Closed-form bounds for a C₁₂H₁₀ hydrocarbon with one square and one hexagon in the Hubbard model

The molecule is C₁₂H₁₀, with the SMILES C=C1C(=C)C2=C1C(=C)C=CC2=C. Its 12 carbons, numbered in that order, have one π orbital each, and the 13 bonds are 1–2–3–4, 5–6–7–8, 9–10–11–12, 2–6, 3–5, 5–11 and 7–9. The Hamiltonian is H = −t Σ hᵢⱼ + U Σ nᵢ↑nᵢ↓, where hᵢⱼ = Σσ (c†ᵢσ cⱼσ + h.c.) hops along a bond. Here t = 1 and U = 6, so energies are in units of t.

We bracket E₀, the lowest energy of this finite lattice model with 12 π electrons, from the bond graph and its spectrum. Working figures are rounded, while bounds come from interval arithmetic.

Bounds are rounded outwards (lower ones down, upper ones up), and working figures to the nearest. Gaps and percentages come from the printed bounds, and a percentage after “at least” is rounded down.

The graph is bipartite, with the six atoms 1, 3, 6, 8, 9 and 11 on one sublattice and six on the other, so by Lieb's theorem the ground state has spin 0. Its adjacency matrix A has no zero eigenvalues, and the eigenvalues are ±x, where y = x² solves y⁶ − 13y⁵ + 56y⁴ − 99y³ + 69y² − 18y + 1 = 0. So x = 2.54015, 1.73954, 1.54015, 0.73954, 0.72651 and 0.27349. Dropping the repulsion gives E₀ ≥ −2Σx ≥ −15.119.

At half filling the repulsion equals 3Σ(nᵢ − 1)². Shared equally among each atom's bonds, it leaves 13 dimers, whose lowest states are singlets at w/2 − √(w²/4 + 4), with w the mean of 6/degree over the two ends.

degrees | bonds | w | energy ≥
1 and 3 | 4 | 4 | −0.8285
2 and 2 | 1 | 3 | −1.0000
2 and 3 | 2 | 5/2 | −1.1085
3 and 3 | 6 | 2 | −1.2361

These add up to −13.9476. Give each atom all of its repulsion and half of each hop. Its d neighbours act as one orbital with hopping √d/2, so that star's lowest energy is 1.5 − √(2.25 + d). With four of degree 1, two of degree 2 and six of degree 3, E₀ ≥ −4×0.3028 − 2×0.5616 − 6×0.7913 = −7.0822.

Langer and Mattis's bound splits H − 18 by spin, into two copies of Tσ + 1.5Σsᵢ(nᵢσ − ½), where Tσ is one spin's hopping and sᵢ = 2nᵢ,−σ − 1 = ±1 is conserved. With s the diagonal matrix of those signs, each is at least −½tr√(A² + 2.25 − 1.5(As + sA)). Changing sign on one sublattice reverses only the last term, so by concavity it can be dropped:
E₀ ≥ 18 − tr√(A² + 2.25) ≈ 18 − 2(2.9500 + 2.2970 + 2.1499 + 1.6724 + 1.6667 + 1.5247) = −6.5214, and the certified bound is E₀ ≥ −6.522.

For upper bounds, let the two spins fill the negative levels of −A with opposite staggered potentials ±Δ. At Δ = 2.7, with ω = √(x² + Δ²), each eigenvalue ±x contributes −x²/ω to the hopping energy and Δ/ω to the total staggered moment.

x | eigenvalues | ω | x²/ω | Δ/ω
2.54015 | 2 | 3.7071 | 1.7405 | 0.7283
1.73954 | 2 | 3.2119 | 0.9421 | 0.8406
1.54015 | 2 | 3.1084 | 0.7631 | 0.8686
0.73954 | 2 | 2.7994 | 0.1954 | 0.9645
0.72651 | 2 | 2.7960 | 0.1888 | 0.9657
0.27349 | 2 | 2.7138 | 0.0276 | 0.9949

The hopping energy is −7.7150, and the moment per atom is m = 0.89377. Each atom's double occupancy is (1 − mᵢ²)/4, and uneven moments only lower the total, so this spin-density wave's repulsion is at most 18(1 − m²) ≈ 3.6212, and E₀ ≤ −4.093. A self-consistent unrestricted determinant reaches −4.124, with |n↑ − n↓| = 0.95 (1, 4, 8, 12), 0.89 (9, 10), 0.85 (2, 3, 5, 6) and 0.84 (7, 11) on the atoms in brackets.

A product of singlets puts the six-electron ground state on the hexagon {5, 6, 7, 9, 10, 11} (at most −2.6485) and the two-electron one on 1–2 and 3–4 (3 − √13 = −0.6056 each), and leaves one electron on each of atoms 8 and 12. The other five bonds average to zero, so E₀ ≤ −3.859.

With the unrestricted determinant, −6.522 ≤ E₀ ≤ −4.124, a gap of 58% of that state's binding energy from separate atoms. A Lanczos vector over 853,776 determinants reaches −5.195, so at least 44% of that gap is on the upper side. Redoing the closed-form constructions at other U, with Δ retuned (to 0, the free determinant, for U ≤ 1), gives:

U | E₀ ≥ | ≤ spin-density wave | ≤ product of singlets | gap to the best of these
0.5 | −13.741 | −13.618 | −10.806 | 0.90%
1 | −12.580 | −12.118 | −9.724 | 3.8%
2 | −10.726 | −9.244 | −7.881 | 16%
4 | −8.179 | −5.780 | −5.325 | 42%
8 | −5.374 | −3.144 | −2.992 | 71%
16 | −3.059 | −1.611 | −1.552 | 90%